The anatomy of a DQG certificate for trans-hex-3-ene-1,5-diyne (C₆H₄) with C1–C2 at 2 Å, (10e, 10o)

The model geometry is planar C2h, with these bond lengths in Å: C1–C2, C5–C6 1.20; C2–C3, C4–C5 1.40; C3–C4 1.34; C1–H1, C6–H4 1.05; C3–H2, C4–H3 1.08. Angles: C2–C1–H1 180°, C1–C2–C3 180°, C4–C5–C6 180°, C5–C6–H4 180°, C2–C3–C4 123°, H2–C3–C4 121°. Dihedral: C2–C3–C4–C5 180°. From there C1–C2 is set to 2 Å, the pieces moving rigidly. H is the Coulomb Hamiltonian of 10 electrons in the 10 natural orbitals of a ¹A′ CASSCF/6-31G solution, with 15 inner orbitals (13 a′, 2 a″) kept full. This finite model is defined by its integrals in double precision, and its lower bounds say nothing about the continuum.

Orbitals (Cs labels; main atomic weights):
1 (a′): σ(C2–C3); C3 2p 39%, C2 2s 32%
2 (a′): σ(C1–H1); H1 1s 40%, C1 2s 36%
3 (a′): σ(C1–C2); C2 2p 27%, C1 2p 26%, C2 2s 24%
4 (a″): π(C1–C2); C1 2p 50%, C2 2p 43%
5 (a′): in-plane π(C1–C2); C1 2p 51%, C2 2p 48%
6 (a′): in-plane π*(C1–C2); C1 2p 49%, C2 2p 49%
7 (a″): π*(C1–C2); C1 2p 50%, C2 2p 43%
8 (a′): σ*(C1–C2); C1/C2 2s 53%, C1 2p 20%
9 (a′): σ*(C1–H1); H1 1s 49%, C1 2p 26%
10 (a′): σ*(C2–C3); C2 2p 32%, C3 2p 27%, C3 2s 17%

The determinant Φ with occupations |2222200000⟩ lies at −228.8454 hartree. E is H's lowest singlet eigenvalue, in millihartree (mEh) from there, and −E will be called the correlation energy. Which spin and symmetry blocks of the D, Q and G conditions carry the lower bound, and which squares hold its slack?

Energy bounds are rounded outwards (lower ones down, upper ones up). The gaps and percentages that follow come from the printed numbers, except the channels' shares in Φ and Ψ, which are rounded to add up to 100%.

⟨H⟩ is linear in the one- and two-electron density matrices (the moments), so its minimum under conditions that every state obeys is a lower bound, here certified in interval arithmetic. The minimizing moments are called the optimum. With annihilators a, occupations n = a†a and their total N, ⟨B†B⟩ ≥ 0 for any linear combination B of monomials aa (D), a†a† (Q) or a†a (G). The moments are spin-invariant, and obey the sum rules ⟨X(N − 10)⟩ = ⟨XS_z⟩ = 0 for X = 1 or a†a. So the 10 electrons form 15 singlet and 30 triplet pairs, as do the 10 holes. The singlet operators are P(p,q) = (a_p↑a_q↓ + a_q↑a_p↓)/√2, P(p,p) = a_p↑a_p↓ and C(p,q) = (a†_p↑a_q↑ + a†_p↓a_q↓)/√2, and the triplets are represented by R(p,q) = a_p↑a_q↑ and M(p,q) = a†_p↑a_q↓. Each condition thus splits into a singlet and a triplet channel, which are matrices with a row for each operator.

Full CI (9,996 ¹A′ functions) gives a state Ψ with the leading weights |2222200000⟩ 0.513, |2222020000⟩ 0.100, |2221111000⟩ 0.099, |2220202000⟩ 0.097, |2212110100⟩ 0.035, |2211201100⟩ 0.033 and occupations 1.983, 1.977, 1.828, 1.531, 1.520, 0.474, 0.465, 0.188, 0.020, 0.014. With such a weight, Φ may lie well above the Hartree–Fock determinant, which would make relative gaps look smaller. Ψ proves E ≤ −329.8 and is numerically exact, so a lower bound's gap to that is its own slack. DQG gives E ≥ −369.9 in 2.1 s, a gap of 40.1 mEh, or 12% of the correlation energy.

The multipliers found write H − L = Σ w B†B, with L the bound and w ≥ 0 in mEh, up to the sum rules and the spin average. So in Φ the squares add up to −L = 369.9 mEh. These are the largest, with the leading terms of each normalized B (all such details are uncertified).
block | terms of B that annihilate Φ | its other terms | w | ⟨B†B⟩ in Φ | product
G singlet A′ | −0.32 C(3,8) + 0.31 C(10,10) − 0.30 C(9,9) + … | 0.37 C(1,1) − 0.36 C(2,2) + 0.21 C(6,5) + 0.20 C(7,4) − 0.12 C(8,3) + … | 1771 | 0.098 | 174
G singlet A′ | 0.47 C(1,10) + 0.43 C(2,9) + 0.31 C(3,10) + … | 0.20 C(2,2) − 0.14 C(1,1) + 0.12 C(6,5) − 0.11 C(8,3) + 0.11 C(7,4) + … | 624 | 0.046 | 28.7
Q singlet A′ | 0.52 P†(3,3) + 0.51 P†(2,2) + 0.39 P†(1,1) + … | 0.16 P†(6,6) + 0.16 P†(8,8) + 0.16 P†(7,7) + 0.04 P†(9,9) + 0.03 P†(10,10) + … | 281 | 0.081 | 22.8
D singlet A′ | 0.49 P(10,10) + 0.45 P(8,8) + 0.38 P(9,9) + … | 0.19 P(5,5) + 0.17 P(4,4) + 0.12 P(3,3) + 0.06 P(2,2) + 0.06 P(1,1) + … | 159 | 0.088 | 14.0
That is 65% of the sum.

In Ψ they add up to the gap, and the bound would be exact if every B annihilated Ψ. These are the largest there.
block | terms of B that annihilate Φ | its other terms | w | ⟨B†B⟩ in Ψ | product
G singlet A′ | −0.32 C(3,8) + 0.31 C(10,10) − 0.30 C(9,9) + … | 0.37 C(1,1) − 0.36 C(2,2) + 0.21 C(6,5) + 0.20 C(7,4) − 0.12 C(8,3) + … | 1771 | 0.0018 | 3.19
Q triplet A′ | 0.81 R†(3,8) − 0.38 R†(2,8) + 0.31 R†(1,8) + … | none above 0.01 | 115 | 0.016 | 1.84
G triplet A′ | 0.51 M(3,3) − 0.38 M(10,10) + 0.31 M(5,5) + … | −0.01 M(8,3) + … | 194 | 0.0093 | 1.80
G triplet A′ | 0.91 M(2,9) − 0.26 M(2,10) − 0.19 M(2,8) + … | −0.09 M(9,2) − 0.04 M(7,4) − 0.04 M(6,5) + 0.03 M(8,2) + 0.03 M(10,2) + … | 884 | 0.0017 | 1.50
That is 21% of the sum.

Each channel's share of those two sums, over all its squares before rounding, and the bound without it:
channel | rows | in Φ | in Ψ | E ≥ without it | factor on the gap
D singlet | 55 | 14% | 10% | −379.3 | ×1.23
D triplet | 45 | < 1% | 4% | −370.8 | ×1.02
Q singlet | 55 | 12% | 13% | −394.1 | ×1.60
Q triplet | 45 | < 1% | 7% | −370.8 | ×1.02
G singlet | 100 | 66% | 45% | −3389 | ×76.3
G triplet | 100 | 8% | 21% | −394.1 | ×1.60

Without the G singlet, the optimum violates G, for example on orbitals 4 [π(C1–C2)], 5 [in-plane π(C1–C2)], 6 [in-plane π*(C1–C2)] and 7 [π*(C1–C2)]. Take B₁ = a†₆↓a₅↓ and B₂ = a†₄↑a₇↑.
rounded mean of | Ψ | optimum
B₁†B₁ = n₅↓(1−n₆↓) = n₅↓ − n₅↓n₆↓ | 0.711 | 0.229
B₂†B₂ = (1−n₄↑)n₇↑ = n₇↑ − n₄↑n₇↑ | 0.184 | 0.139
B₁†B₂ = a†₅↓a₆↓a†₄↑a₇↑ = −a†₄↑a†₅↓a₇↑a₆↓ | −0.130 | −0.369
In the last column the cross term's size exceeds the Cauchy–Schwarz limit √(0.229×0.139) = 0.178. For B = B₁ + B₂, ⟨B†B⟩ = 0.229 + 0.139 − 2×0.369 = −0.370, against 0.635 in Ψ.

Without the Q singlet, the optimum violates Q, for example on orbitals 4 [π(C1–C2)], 5 [in-plane π(C1–C2)] and 7 [π*(C1–C2)]. Take B₁ = a†₇↑a†₇↓, B₂ = a†₅↑a†₅↓ and B₃ = a†₄↑a†₄↓.
rounded mean of | Ψ | optimum
B₁†B₁ = (1−n₇↑)(1−n₇↓) = 1 − n₇↑ − n₇↓ + n₇↑n₇↓ | 0.689 | 0.700
B₂†B₂ = (1−n₅↑)(1−n₅↓) = 1 − n₅↑ − n₅↓ + n₅↑n₅↓ | 0.160 | 0.109
B₃†B₃ = (1−n₄↑)(1−n₄↓) = 1 − n₄↑ − n₄↓ + n₄↑n₄↓ | 0.156 | 0.105
B₁†B₂ = a₇↓a₇↑a†₅↑a†₅↓ = a†₅↑a†₅↓a₇↓a₇↑ | −0.011 | 0.030
B₁†B₃ = a₇↓a₇↑a†₄↑a†₄↓ = a†₄↑a†₄↓a₇↓a₇↑ | −0.321 | −0.281
B₂†B₃ = a₅↓a₅↑a†₄↑a†₄↓ = a†₄↑a†₄↓a₅↓a₅↑ | 0.009 | −0.095
For B = B₁ + B₂ + 2B₃, the last column gives ⟨B†B⟩ = 0.700 + 0.109 + 4×0.105 + 2×0.030 − 4×0.281 − 4×0.095 = −0.215, against 0.203 in Ψ.

Without the G triplet, the optimum violates G, for example on orbitals 6 [in-plane π*(C1–C2)] and 7 [π*(C1–C2)]. Take B₁ = a†₆↑a₆↓ and B₂ = a†₇↑a₇↓.
rounded mean of | Ψ | optimum
B₁†B₁ = (1−n₆↑)n₆↓ = n₆↓ − n₆↑n₆↓ | 0.080 | 0.023
B₂†B₂ = (1−n₇↑)n₇↓ = n₇↓ − n₇↑n₇↓ | 0.079 | 0.020
B₁†B₂ = a†₆↓a₆↑a†₇↑a₇↓ = a†₆↓a†₇↑a₇↓a₆↑ | −0.048 | −0.043
In the last column the cross term's size exceeds the Cauchy–Schwarz limit √(0.023×0.020) = 0.021. For B = B₁ + B₂, ⟨B†B⟩ = 0.023 + 0.020 − 2×0.043 = −0.043, against 0.063 in Ψ.

Without the D singlet, the optimum violates D, for example on orbitals 5 [in-plane π(C1–C2)] and 6 [in-plane π*(C1–C2)]. Take B₁ = a₅↓a₅↑ and B₂ = a₆↓a₆↑.
rounded mean of | Ψ | optimum
B₁†B₁ = n₅↑n₅↓ | 0.681 | 0.654
B₂†B₂ = n₆↑n₆↓ | 0.158 | 0.093
B₁†B₂ = a†₅↑a†₅↓a₆↓a₆↑ | −0.323 | −0.296
In the last column the cross term's size exceeds the Cauchy–Schwarz limit √(0.654×0.093) = 0.247. For B = B₁ + 2B₂, ⟨B†B⟩ = 0.654 + 4×0.093 − 4×0.296 = −0.158, against 0.021 in Ψ.

Dropping a single symmetry block of G gives these lower bounds, and factors on the gap.
symmetry | rows | singlet | triplet
A′ | 68 | −3388 (×76.3) | −394.0 (×1.60)
A″ | 32 | −385.9 (×1.40) | −370.0 (×1.00)